Energy bounds for the spin-½ Heisenberg chain with bonds from the substitution A → AAB, B → BAA

An infinite chain has spins Sₙ of length ½ (ħ = 1). A bond of type A adds 0.25 Sₙ·Sₙ₊₁ to H, and one of type B adds Sₙ·Sₙ₊₁. The letters are those of the infinite word that A → AAB, B → BAA generates. Bound the ground-state energy per site, e.

Bounds are rounded outwards (lower ones down, upper ones up). Gaps come from the printed bounds.

The word begins AABAABBAAAABAABBAABAAAAB. The letter counts transform by [[2, 2], [1, 1]], with leading eigenvalue 3, so A and B have frequencies 2/3 and 1/3. Counting longer words in the substituted ones gives theirs likewise. Share each term equally among the windows of three spins that hold it. H is the sum of the windows' operators, so e is at least the mean of their lowest levels.

bonds | frequency | operator | lowest level
AA | 5/12 | 0.125 S₁·S₂ + 0.125 S₂·S₃ | −0.125
AB | 1/4 | 0.125 S₁·S₂ + 0.5 S₂·S₃ | −(5 + 2√13)/32 ≈ −0.3816
BA | 1/4 | 0.5 S₁·S₂ + 0.125 S₂·S₃ | −(5 + 2√13)/32 ≈ −0.3816
BB | 1/12 | 0.5 S₁·S₂ + 0.5 S₂·S₃ | −0.5

So e ≥ −0.2846.

On four spins equal shares give −0.2884. Shares may depend on the word, if they still add up along the chain. These optimized and rounded ones do better:

bonds | frequency | operator | lowest level
AAA | 1/6 | 0.04 S₁·S₂ + 0.18 S₂·S₃ + 0.03 S₃·S₄ | −0.1411
AAB | 1/4 | 0.04 S₁·S₂ + 0.02 S₂·S₃ | −(3 + 2√3)/200 ≈ −0.0323
ABA | 1/6 | 0.2 S₁·S₂ + S₂·S₃ + 0.19 S₃·S₄ | −0.7840
ABB | 1/12 | 0.2 S₁·S₂ + 0.6 S₂·S₃ + 0.4 S₃·S₄ | −0.6
BAA | 1/4 | 0.02 S₂·S₃ + 0.03 S₃·S₄ | −(5 + 2√7)/400 ≈ −0.0257
BBA | 1/12 | 0.4 S₁·S₂ + 0.6 S₂·S₃ + 0.19 S₃·S₄ | −0.5950

So e ≥ −0.2683.

On five spins equal shares give −0.2716. These optimized and rounded ones do better:

bonds | frequency | operator | lowest level
AAAA | 1/12 | 0.02 S₁·S₂ + 0.1 S₂·S₃ + 0.1 S₃·S₄ + 0.03 S₄·S₅ | −0.1190
AAAB | 1/12 | 0.02 S₁·S₂ + 0.1 S₂·S₃ | −(3 + √21)/100 ≈ −0.0758
AABA | 1/6 | 0.02 S₁·S₂ + 0.1 S₂·S₃ + 0.5 S₃·S₄ + 0.11 S₄·S₅ | −0.4015
AABB | 1/12 | 0.02 S₁·S₂ + 0.02 S₂·S₃ + 0.08 S₃·S₄ + 0.06 S₄·S₅ | −0.0880
ABAA | 1/6 | 0.12 S₁·S₂ + 0.5 S₂·S₃ + 0.12 S₃·S₄ + 0.01 S₄·S₅ | −0.4027
ABBA | 1/12 | 0.2 S₁·S₂ + 0.86 S₂·S₃ + 0.86 S₃·S₄ + 0.19 S₄·S₅ | −1.0024
BAAA | 1/12 | 0.12 S₃·S₄ + 0.03 S₄·S₅ | −(15 + 6√13)/400 ≈ −0.0916
BAAB | 1/6 | 0.02 S₃·S₄ | −0.015
BBAA | 1/12 | 0.06 S₁·S₂ + 0.08 S₂·S₃ + 0.04 S₃·S₄ + 0.01 S₄·S₅ | −0.0917

So e ≥ −0.2590.

From above, cut the chain into blocks in symmetrized ground states, so that cut bonds average to zero. For example, open blocks have ground energies −0.188 for A, −0.750 for B, −0.404 for AAA, −0.948 for AAB, −0.808 for ABA and −1.135 for ABB. Optimized cuts give e ≤ −0.218 for blocks of up to 2 spins, −0.2424 for 4, −0.2450 for 6, −0.2466 for 8, −0.2476 for 10, −0.2477 for 12 and −0.2480 for 14. With up to six, the main blocks are BAABB (22% of the spins), AAAB (18%) and BAABA (14%). After 6 substitutions A and B become blocks of 729 and 729 spins that tile the chain with the frequencies of A and B. On them, matrix-product states of bond dimension 16 have energies of at most −181.73 and −181.55, so the mean energy over the mean length gives e ≤ −0.2492.

In the optimized lower bounds below, each window may pass to the next any operator on their common spins, which can beat the shares printed above. A gap is the distance to −0.2492, as a fraction of |e| ≈ 0.2492.

spins | words | equal shares | gap | optimized | gap | time
3 | 4 | −0.2846 | 14% | −0.2846 | 14% | 0.09 s
4 | 6 | −0.2884 | 16% | −0.2681 | 7.6% | 0.2 s
5 | 9 | −0.2716 | 9.0% | −0.2566 | 3.0% | 0.6 s
6 | 12 | −0.273 | 9.6% | −0.2529 | 1.5% | 1 s
7 | 15 | −0.266 | 6.7% | −0.2510 | 0.72% | 2 s
8 | 18 | −0.266 | 6.7% | −0.2509 | 0.68% | 13 s

Hence −0.2509 ≤ e ≤ −0.2492. The lower bound comes from the optimized windows of eight spins in this table, by a separate certificate that is not printed.